Energy bounds for the spin-1 Heisenberg–Ising chain with period-doubling bonds

An infinite chain has spins Sₙ of length 1 (ħ = 1). A bond of type A adds Sₙ·Sₙ₊₁ to H, and one of type B adds 0.5 SᶻₙSᶻₙ₊₁. The letters are those of the infinite word that A → AB, B → AA generates. Bound the ground-state energy per site, e.

Bounds are rounded outwards (lower ones down, upper ones up). Gaps come from the printed bounds.

The word begins ABAAABABABAAABAAABAAABAB. The letter counts transform by [[1, 2], [1, 0]], with leading eigenvalue 2, so A and B have frequencies 2/3 and 1/3. Counting longer words in the substituted ones gives theirs likewise. Share each term equally among the windows of three spins that hold it. H is the sum of the windows' operators, so e is at least the mean of their lowest levels.

bonds | frequency | operator | lowest level
AA | 1/3 | 0.5 S₁·S₂ + 0.5 S₂·S₃ | −1.5
AB | 1/3 | 0.5 S₁·S₂ + 0.25 Sᶻ₂Sᶻ₃ | −1.0743
BA | 1/3 | 0.25 Sᶻ₁Sᶻ₂ + 0.5 S₂·S₃ | −1.0743

So e ≥ −1.2162.

On four spins equal shares give −1.2241. Shares may depend on the word, if they still add up along the chain. These optimized and rounded ones do better:

bonds | frequency | operator | lowest level
AAA | 1/6 | 0.3 S₁·S₂ + 0.4 S₂·S₃ + 0.3 S₃·S₄ | −1.5170
AAB | 1/6 | 0.3 S₁·S₂ + 0.6 S₂·S₃ + 0.2 Sᶻ₃Sᶻ₄ | −1.5233
ABA | 1/3 | 0.1 S₁·S₂ + 0.1 Sᶻ₂Sᶻ₃ + 0.1 S₃·S₄ | −0.4216
BAA | 1/6 | 0.2 Sᶻ₁Sᶻ₂ + 0.6 S₂·S₃ + 0.3 S₃·S₄ | −1.5233
BAB | 1/6 | 0.2 Sᶻ₁Sᶻ₂ + 0.8 S₂·S₃ + 0.2 Sᶻ₃Sᶻ₄ | −1.7188

So e ≥ −1.1876.

On five spins equal shares give −1.1817. These optimized and rounded ones do better:

bonds | frequency | operator | lowest level
AAAB | 1/6 | 0.3 S₁·S₂ + 0.45 S₂·S₃ + 0.5 S₃·S₄ + 0.15 Sᶻ₄Sᶻ₅ | −1.9677
AABA | 1/6 | 0.05 S₁·S₂ + 0.15 S₂·S₃ + 0.1 Sᶻ₃Sᶻ₄ + 0.05 S₄·S₅ | −0.4573
ABAA | 1/6 | 0.05 S₁·S₂ + 0.1 Sᶻ₂Sᶻ₃ + 0.15 S₃·S₄ + 0.05 S₄·S₅ | −0.4573
ABAB | 1/6 | 0.05 S₁·S₂ + 0.2 Sᶻ₂Sᶻ₃ + 0.45 S₃·S₄ + 0.05 Sᶻ₄Sᶻ₅ | −1.0509
BAAA | 1/6 | 0.15 Sᶻ₁Sᶻ₂ + 0.5 S₂·S₃ + 0.45 S₃·S₄ + 0.3 S₄·S₅ | −1.9677
BABA | 1/6 | 0.05 Sᶻ₁Sᶻ₂ + 0.45 S₂·S₃ + 0.2 Sᶻ₃Sᶻ₄ + 0.05 S₄·S₅ | −1.0509

So e ≥ −1.1587.

From above, cut the chain into blocks in symmetrized ground states, so that cut bonds average to zero. For example, open blocks have ground energies −2.000 for A, −0.500 for B, −4.646 for AAA, −3.398 for AAB, −4.055 for ABA and −2.481 for BAB. Optimized cuts give e ≤ −0.99999 for blocks of up to 2 spins, −1.112 for 4, −1.116 for 6, −1.121 for 8 and −1.121 for 10. With up to six, the main blocks are ABAAA (38% of the spins), AAABA (37%) and AAA (17%). After 10 substitutions A and B become blocks of 1024 and 1024 spins that tile the chain with the frequencies of A and B. On them, matrix-product states of bond dimension 16 have energies of at most −1159.07 and −1159.07, so the mean energy over the mean length gives e ≤ −1.131.

In the optimized lower bounds below, each window may pass to the next any operator on their common spins, which can beat the shares printed above. A gap is the distance to −1.131, as a fraction of |e| ≈ 1.131.

spins | words | equal shares | gap | optimized | gap | time
3 | 3 | −1.2162 | 7.5% | −1.203 | 6.4% | 0.2 s
4 | 5 | −1.2241 | 8.2% | −1.167 | 3.2% | 0.8 s
5 | 6 | −1.1817 | 4.5% | −1.146 | 1.3% | 8 s

Hence −1.146 ≤ e ≤ −1.131. The lower bound comes from the optimized windows of five spins in this table, by a separate certificate that is not printed.